Four neutrons in the 0i13/2 shell with pairing and a hexadecapole force: bounds on the lowest I = 10 level

Four neutrons occupy one j = 13/2 orbit, a finite basis of 14 states, as in the simplest model of ¹⁸⁶Pb on a ¹⁸²Pb core. In MeV,
H = −2 n₀ − 0.44 n₂ + 0.28 n₄ + 0.38 n₆ − 0.19 n₈ − 0.3 n₁₀ + 0.49 n₁₂,
where n_J counts the pairs of angular momentum J = 0, 2, …, 12. The pair energies are those of a hexadecapole–hexadecapole attraction, rounded, with a further 1 MeV of attraction for J = 0. Bound E, the lowest of the five levels with total spin I = 10.

Bounds are rounded outwards (lower ones down, upper ones up), and the certificate's collected terms down. Gaps and percentages come from the printed numbers.

⟨H⟩ depends only on the mean n_J ≥ 0, so minimizing it under any conditions that every state obeys bounds E from below. There are 4·3/2 = 6 pairs, so E ≥ 6·(−2) = −12. Written as a sum over pairs, I² fixes X = 6 n₂ + 20 n₄ + 42 n₆ + 72 n₈ + 110 n₁₀ + 156 n₁₂ at I(I + 1) + 4·2·j(j + 1) = 110 + 390 = 500. These sum rules give −4.28, at n₀ = 16/11 and n₁₀ = 50/11.

The square of the rank-k multipole operator (k = 2, …, 13) can't be negative. Recoupled into pairs, it is G_k = 4 + 2 Σ R_k(J) n_J ≥ 0, with R_k(J) = −14{13/2 13/2 J; 13/2 13/2 k} (a 6j symbol). With v particles unpaired (the seniority), the quasi-spin Casimir gives n₀ = (4 − v)(12 − v)/28. The levels divide into 1 with v = 2 and 4 with v = 4, so n₀ ≤ 5/7.

Of these 13 inequalities the minimum violates four. Each step imposes the violated one that raises the bound most. Bounds come from the unrounded minima.
1. Imposing n₀ ≤ 5/7 gives E ≥ −3.13, at n₀ = 5/7, n₂ ≈ 0.783 and n₁₀ ≈ 4.50. In its place, G₇ (which was −2.1) would give −3.47, G₃ (which was −0.91) would give −3.89 and G₉ (which was −0.70) would give −3.93.
2. G₃ = 4 − (48620 n₀ + 31603 n₂ + 2105 n₄ − 19994 n₆ − 16654 n₈ + 10725 n₁₀ + 17303 n₁₂)/24310 is −0.43 there. Imposing G₃ ≥ 0 gives E ≥ −3.08, at n₀ = 5/7, n₂ ≈ 0.673, n₈ ≈ 0.301 and n₁₀ ≈ 4.31. In its place, G₇ (which was −0.23) would give −3.09.
Now all 13 hold. For a certificate, subtract the conditions with rounded multipliers, collect terms, and give all 6 pairs the lowest coefficient:
H ≥ H − 1.48 (5/7 − n₀) − 0.112 G₃ − 0.000422 (X − 500)
≥ −1.295 − 0.296 n₀ − 0.297 n₂ + 0.281 n₄ + 0.270 n₆ − 0.298 n₈ − 0.298 n₁₀ + 0.503 n₁₂
≥ −1.295 − 6·0.298 ≥ −3.09. The unrounded certificate, which isn't printed, proves the stronger −3.08.
Leaving out one group at a time, the linear program falls to −3.40 without seniority and to −3.13 without the odd-rank G_k, and can spare the even-rank G_k.

Trial states in this sector bound E from above. The one of seniority 2, with n_J ≈ 0.71, 0.15, 0.67, 0.70, 0.63, 1.71, 1.43, gives E ≤ −0.97. One of greatest G₂, with n_J ≈ 0.13, 0.75, 1.41, 0.61, 0.09, 0.72, 2.28, gives E ≤ 0.91. The best I = 10 vector in 23 determinants (8 ms), with n_J ≈ 0.51, 0.50, 0.11, 0.36, 1.34, 2.43, 0.74, gives E ≤ −1.69. The best vector's excess of 1.40 MeV over −3.09 comes from the certificate's terms (multiplier times value in the unrounded state), led by 0.801·0.743 for n₁₂ (43%), 1.48·0.202 for (5/7 − n₀) (21%), 0.112·1.93 for G₃ (15%), 0.568·0.364 for n₆ (15%) and 0.579·0.107 for n₄ (4%). The other 2% is rounding and smaller terms.

For O of the form a†a†a† (T1) or a†a†a (T2), the three-body terms of O†O + OO† ≥ 0 cancel, which leaves 34 matrix conditions on the n_J, of size ≤ 7. Step 2 violates ten, above all T2 at rank 5/2. That one implies −31 n₀ + 52 n₂ + 160 n₄ + 11 n₆ + 116 n₈ − 45 n₁₀ + 22 n₁₂ ≥ 0, where step 2 has −146, and this cut alone gives −2.89. With all 34, a minimum (uncertified) has n_J ≈ 0.71, 0.49, 0.00, 0.00, 1.20, 3.25, 0.34.
conditions | E ≥ | gap | time
sum rules | −4.28 | 125% | <1 ms
linear program | −3.08 | 67% | 1 ms
+ T1 | −3.08 | 67% | 30 ms
+ T2 | −2.69 | 48% | 70 ms
Gaps to the upper bound are shares of the 2.08 MeV of binding below 0.39, the mean energy of all states. So −2.69 ≤ E ≤ −1.69 MeV, with the lower bound from the T2 row, whose own certificate isn't printed.

Nearby spins have these numbers of levels, two lower bounds and upper bound.
I | levels | linear program | + T1, T2 | E ≤
6 | 5 | −3.11 | −3.03 | −1.34
7 | 3 | −2.02 | −1.71 | 0.16
8 | 6 | −3.10 | −2.98 | −1.71
9 | 3 | −1.98 | −1.71 | −0.63
10 | 5 | −3.08 | −2.69 | −1.69
11 | 3 | −1.93 | −1.57 | −0.16
12 | 4 | −2.94 | −2.22 | −1.32
13 | 2 | −1.87 | −1.22 | 0.47
A further trial vector, of unrestricted spin, puts the ground state at or below −3.65. Run on all 19 possible spins, listed or not, the linear program proves that it has I = 0, the least bound among the rest being −3.12 at I = 2.